Six bosons on Haldane's sphere at 2l = 7 with softened Coulomb repulsion

N = 6 bosons share the 8 orbitals of one Landau level on a sphere, a finite shell with l = 7/2. That is one flux quantum above the value 2l = (3/2) N − 3 of Jain's ν = 2/3 state. With n_m the number of pairs of angular momentum 2l − m (m even), and Haldane's pseudopotentials V_m as coefficients,
H = 0.3997 n₀ + 0.3061 n₂ + 0.267 n₄ + 0.2503 n₆.
These are the rounded values for 1/√(r² + 4) (in units of e²/εℓ) in the n = 0 Landau level, with r the chord in magnetic lengths ℓ and radius √(7/2). There is no neutralizing background. Bound the ground-state energy E.

Bounds are rounded outwards (lower ones down, upper ones up), and the certificate's constant down. Gaps come from the printed numbers, and the shares of the excess are rounded to sum to 100%.

The 4 numbers n_m ≥ 0 sum to 15. Spread evenly over the pair states they give 4.993, the mean energy of all 1,716 states. The occupations 20020002 of the L_z orbitals give E ≤ 4.677. An unrestricted condensate (0.1 s) gives E ≤ 4.809. The best vector in 94 occupation states (10 ms) gives E ≤ 4.524. Gaps to the best upper bound are given as shares of the 0.469 gained below that mean.

Minimizing ⟨H⟩ over mean n_m, under conditions that every state obeys, bounds E from below. The rank-k density multipole has the square G_k = 6 + 2 Σ R_k(m) n_m ≥ 0, where the 6j symbol in R_k(m) = 8(−1)^m{7/2 7/2 7−m; 7/2 7/2 k} makes it a polynomial in x = (7 − m)(8 − m)/31.5 − 1: R₁ = x, R₂ = (63 x² + 2 x − 21)/40.
With G₁ alone, the minimum 4.435 has n₂ = 11 and n₄ = 4, where R₁ ≈ −0.048, −0.619 and G₁ = 0. Dually, with rounded multipliers, every V_m ≥ 0.3093 + 0.0684 R₁, and Σ R_k n_m ≥ −3, so E ≥ 15·0.3093 − 3·0.0684 ≥ 4.434.
With G₁ and G₂ alone, the minimum 4.474 has n₀ = 25/39, n₂ = 291/26 and n₆ = 19/6, where R₂ ≈ 0.467, −0.524, 0.810 and G₁ = G₂ = 0. Dually, again with rounded multipliers, every V_m ≥ 0.3202 + 0.0909 R₁ + 0.0188 R₂, so E ≥ 15·0.3202 − 3·0.1097 ≥ 4.473.
Each row gives the bound, and the multipole that its minimum violates most, both from unrounded n_m.
conditions | E ≥ | gap | worst multipole | time
G_k, k ≤ 1 | 4.435 | 19% | G₂ = −5.1 | <1 ms
G_k, k ≤ 2 | 4.474 | 11% | all ≥ 0 | <1 ms
Onsager's choice, subtracting the potential's own multipole expansion, gives 4.467 (gap 12%).

A rounded certificate for the full linear program subtracts
0.045 G₁ + 0.009 G₂
from H, leaving the constant −0.32400 and pair energies ≥ 0.31981. So E ≥ 15·0.31981 − 0.32400 ≥ 4.473. The best trial state's excess of 0.051 over that sits, by unrounded values, in G₂ (61%), n₄ (21%), G₁ (12%) and n₀ (6%). The unrounded certificate, which isn't printed, proves the stronger 4.474.

In all, 4.474 ≤ E ≤ 4.524, with the lower bound from the unrounded certificate.

The mean n_m at each optimum, and the structure factor from all the unrounded n_m (uncertified):
m | x | spread evenly | linear program | best trial
0 | 0.78 | 6.25 | 0.64 | 2.12
2 | −0.05 | 4.58 | 11.19 | 6.54
4 | −0.62 | 2.92 | 0 | 5.24
6 | −0.94 | 1.25 | 3.17 | 1.10
G_k/6 for k = 1, …, 7, linear program: 0, 0, 0.34, 3.06, 2.31, 1.11, 1.88.
Best trial: 0.02, 0.57, 1.60, 1.39, 1.76, 2.05, 1.69.

Adding ⟨H⟩ ≤ 4.524 and extremizing each quantity proves that every ground state has 0.64 ≤ ⟨n₀⟩ ≤ 2.40, 5.14 ≤ ⟨n₂⟩ ≤ 11.20, 5.37 ≤ ⟨G₆⟩ ≤ 14.97 and G₁ ≤ 1.09. As L(L + 1) = 15.75 G₁, its angular momentum is L ≤ 3, out of a possible 21.